Closed-form bounds for a C₂₁H₁₅ radical with four hexagons in the Hubbard model

The molecule is C₂₁H₁₅, with the SMILES [CH2]c1c(C=C)ccc2ccc3c4ccccc4ccc3c12. Its 21 carbons, numbered in that order, have one π orbital each, and the 24 bonds are 1–2–3–4–5, 6–7–…–21, 2–21, 3–6, 8–21, 11–20 and 12–17. The Hamiltonian is H = −t Σ hᵢⱼ + U Σ nᵢ↑nᵢ↓, where hᵢⱼ = Σσ (c†ᵢσ cⱼσ + h.c.) hops along a bond. Here t = 1 and U = 4, so energies are in units of t.

We bracket E₀, the lowest energy of this finite lattice model with 21 π electrons, from the bond graph and its spectrum. Working figures are rounded, while bounds come from interval arithmetic.

Bounds are rounded outwards (lower ones down, upper ones up), and working figures to the nearest. Gaps and percentages come from the printed bounds.

The graph is bipartite, with the 11 atoms 1, 3, 5, 7, 9, 11, 13, 15, 17, 19 and 21 on one sublattice and 10 on the other, so by Lieb's theorem the ground state has spin 1/2. Its adjacency matrix A has one zero eigenvalue, and the others are ±x, where y = x² solves y¹⁰ − 24y⁹ + 241y⁸ − … + 160 = 0. So x = 2.52896, 2.24519, 1.85030, 1.59512, 1.41421, 1.33007, 1 (twice), 0.71542 and 0.56090. Dropping the repulsion gives E₀ ≥ −2Σx ≥ −28.481.

Langer and Mattis's bound splits H − 21 by spin, into two copies of Tσ + Σsᵢ(nᵢσ − ½), where Tσ is one spin's hopping and sᵢ = 2nᵢ,−σ − 1 = ±1 is conserved. With s the diagonal matrix of those signs, each is at least −½tr√(A² + 1 − (As + sA)). Changing sign on one sublattice reverses only the last term, so by concavity it can be dropped:
E₀ ≥ 21 − tr√(A² + 1) ≈ 21 − 2(2.7195 + 2.4578 + 2.1032 + 1.8827 + 1.7320 + 1.6641 + 2×1.4142 + 1.2296 + 1.1466) − 1 = −15.5278, and the certified bound is E₀ ≥ −15.528.

Counting closed walks avoids the eigenvalues. From tr A² = 48, Jensen's inequality gives E₀ ≥ 21 − 21√(16/7 + 1) ≥ −17.066. The graph has 24 bonds, 35 two-bond paths, 52 three-bond paths, eight three-armed stars and four 6-cycles, so tr A⁴ = 2×24 + 4×35 = 188 and tr A⁶ = 2×24 + 12×35 + 6×52 + 12×8 + 12×4 = 924. The Gauss rule with these moments of y = x² has nodes at the roots of 411y² − 2595y + 2252, 1.039 and 5.275, with weights 14.819 and 6.181. It can only overestimate √(y + 1), whose fourth derivative is negative, so E₀ ≥ −15.644, which recovers 92% of the 1.538 that Jensen lost.

For upper bounds, let the two spins fill the negative levels of −A with opposite staggered potentials ±Δ. At Δ = 1.5, with ω = √(x² + Δ²), each eigenvalue ±x contributes −x²/ω to the hopping energy and Δ/ω to the total staggered moment.

x | eigenvalues | ω | x²/ω | Δ/ω
2.52896 | 2 | 2.94035 | 2.17513 | 0.51014
2.24519 | 2 | 2.70016 | 1.86688 | 0.55552
1.85030 | 2 | 2.38193 | 1.43733 | 0.62974
1.59512 | 2 | 2.18961 | 1.16204 | 0.68505
1.41421 | 2 | 2.06155 | 0.97014 | 0.72761
1.33007 | 2 | 2.00477 | 0.88244 | 0.74822
1.00000 | 4 | 1.80278 | 0.55470 | 0.83205
0.71542 | 2 | 1.66187 | 0.30798 | 0.90260
0.56090 | 2 | 1.60144 | 0.19645 | 0.93666
0.00000 | 1 | 1.50000 | 0.00000 | 1.00000

The hopping energy is −20.21558, and the moment per atom is m = 0.748537. Each atom's double occupancy is (1 − mᵢ²)/4, and uneven moments only lower the total, so this spin-density wave's repulsion is at most 21(1 − m²) ≈ 9.23354, and E₀ ≤ −10.982. A self-consistent unrestricted determinant reaches −11.043, with |n↑ − n↓| = 0.88 (1), 0.87 (5), 0.77 (4, 6, 7, 9, 16, 18), 0.76 (10, 13, 14, 15, 19), 0.68 (2, 3, 11, 12, 20, 21) and 0.67 (8, 17) on the atoms in brackets.

A product of singlets puts the six-electron ground state on the hexagons {2, 3, 6, 7, 8, 21} and {11, 12, 17, 18, 19, 20} (at most −3.6687 each) and the two-electron one on 4–5, 9–10, 13–14 and 15–16 (2 − √8 = −0.8284 each), and leaves one electron on atom 1. The other eight bonds average to zero, so E₀ ≤ −10.651.

With the unrestricted determinant, −15.528 ≤ E₀ ≤ −11.043, a gap of 41% of that state's binding energy from separate atoms. The ground state is also a trial state at any other U′, with energy E₀ + (U′ − 4)D, where D = Σ⟨nᵢ↑nᵢ↓⟩. Langer and Mattis's bound is −26.115 at U′ = 0.5 and −7.056 at U′ = 12.5, so (−7.056 + 11.043)/8.5 ≤ D ≤ (−11.043 + 26.115)/3.5. The mean double occupancy D/21 therefore lies between 0.022 and 0.206.